Lowest energy at 10 flux quanta per cell in a rectangular lattice with plane group p2mg

A spinless charge in the infinite plane has H = (−i∇ − A)² + V, with

V = 0.2 C₁ + 0.2 C₂ − 0.2 C₃
C₁ = cos y
C₂ = sin x sin y
C₃ = cos 2y

The coordinates are the phases bᵢ·r of the cell's reciprocal basis, so ∇² = ∂x² + 0.75∂y², with energies in units of ħ²b₁²/2m. Reciprocal vectors G = (h, j) have integer entries, and |G|² = h² + 0.75j². Lengths are in units of 1/b₁. The field B = curl A is uniform, and B times the cell's area is 2π × 10. Bound the bottom E₀ of the spectrum.

Bounds are rounded outwards (lower ones down, upper ones up) unless marked ≈, and the factors exp(−X/2) and √(1 − exp(−X)) below are rounded up. Percentages come from the printed numbers.

The cell's area is 4π²/√0.75, so B ≈ 1.3783222, and without V the Landau levels are (2n + 1)B. Term by term V ≥ −(0.2×1 + 0.2×1 + 0.2×1) = −0.6, and subdividing the cell proves V ≥ v = −0.421. Hence E₀ ≥ B + v ≥ 0.957. By the diamagnetic inequality, E₀ is also at least its value with no field, which plane waves put above −0.043. To mix the two, let K = (−i∇ − A)² ≥ B and write H = 0.9K + (0.1K + V). The bracket is at least the bottom of −0.1∇² + V, which plane waves put above −0.233. So E₀ ≥ 0.9B − 0.233 ≥ 1.007, better than either.

Let P project on the lowest Landau level. It turns a wave exp(iG·r) into exp(−X/2) times a unitary, with X = |G|²/2B. These are the waves of V and V²:

wave | G² | sum of coefficients' sizes ≤ | X | exp(−X/2) ≤
C₁ | 0.75 | 1 | 0.272 | 0.873
C₂ | 1.75 | 1 | 0.6348 | 0.729
C₃ | 3 | 1 | 1.088 | 0.581
C₄ = cos 2x | 4 | 1 | 1.45 | 0.485
C₅ = sin x sin 2y | 4 | 1 | 1.45 | 0.485
C₆ = cos 3y | 6.75 | 1 | 2.45 | 0.294
C₇ = cos 2x cos 2y | 7 | 1 | 2.54 | 0.281
C₈ = sin x sin 3y | 7.75 | 1 | 2.81 | 0.246
C₉ = cos 4y | 12 | 1 | 4.35 | 0.114

So ‖PVP‖ ≤ 0.2×0.873 + 0.2×0.729 + 0.2×0.581 = 0.4366. Each wave leaks out of the level with amplitude √(1 − exp(−X)), so the squared coupling to higher levels is at most (0.2×0.489 + 0.2×0.686 + 0.2×0.815)² ≤ 0.159. It's also at most ‖PV²P‖, and
V² = 0.05 − 0.04 C₁ + 0.04 C₂ + 0.01 C₃ − 0.01 C₄ + 0.04 C₅ − 0.04 C₆ + 0.01 C₇ − 0.04 C₈ + 0.02 C₉
makes that at most 0.05 + 0.04×0.873 + 0.04×0.729 + 0.01×0.581 + 0.01×0.485 + 0.04×0.485 + 0.04×0.294 + 0.01×0.281 + 0.04×0.246 + 0.02×0.114 ≤ 0.171. The two blocks of H are at least B − 0.4366 ≥ 0.9417 and 3B + v ≥ 3.7139. The 2×2 matrix with that diagonal and squared coupling 0.159 gives E₀ ≥ 0.885, which is no improvement. From above, the level's Gaussian state damps each wave by exp(−X). Centred at (0, 1)π, where C₁ ≈ −1.00, C₂ ≈ 0 and C₃ ≈ 1.00, it gives E₀ ≤ 1.159.

The unitaries for (1, 0) and (0, 1) commute up to exp(±2πi × 1/10), so they reduce to 10×10 clock and shift matrices, times phases exp(iθ₁) and exp(iθ₂). Now let P keep N levels. At each θ, Ritz's method gives an upper bound. Any E < (2N + 1)B + v is a lower one if no eigenvalue falls below it on subtracting [PV²P − (PVP)²]/[(2N + 1)B + v − E] (Schur). The best state's energy is stationary in θ, so a grid of half-spacing δ misses it by at most ½Σ|V(G)|(|h| + |j|)²δ² ≈ 0.900δ², an allowance that the lower bounds include.

N | (2N + 1)B + v | E₀ ≥ | E₀ ≤ | width/(B − E₀) | allowance for θ | time
1 | 3.71 | 1.0723 | 1.0787 | 2.1% | 3.0×10⁻⁵ | 0.2 s
2 | 6.47 | 1.0755 | 1.0786 | 1.0% | 3.0×10⁻⁵ | 0.3 s
4 | 11.98 | 1.07584 | 1.07598 | 0.046% | 3.0×10⁻⁵ | 0.5 s
8 | 23.01 | 1.075849 | 1.075881 | 0.011% | 3.0×10⁻⁵ | 1.6 s

So 1.075849 ≤ E₀ ≤ 1.075881, and the lattice lowers the energy by between 0.302441 and 0.302474. The lowest level's upper bound alone finds 99% of the proved 0.302441. At other fields:

flux quanta | B | E₀ | B − E₀
0 | 0 | [−0.043, −0.042] | [0.042, 0.043]
5 | 0.6892 | [0.449, 0.451] | [0.238, 0.241]
10 | 1.3783222 | [1.075849, 1.075881] | [0.302441, 0.302474]
20 | 2.7566 | [2.406, 2.408] | [0.348, 0.351]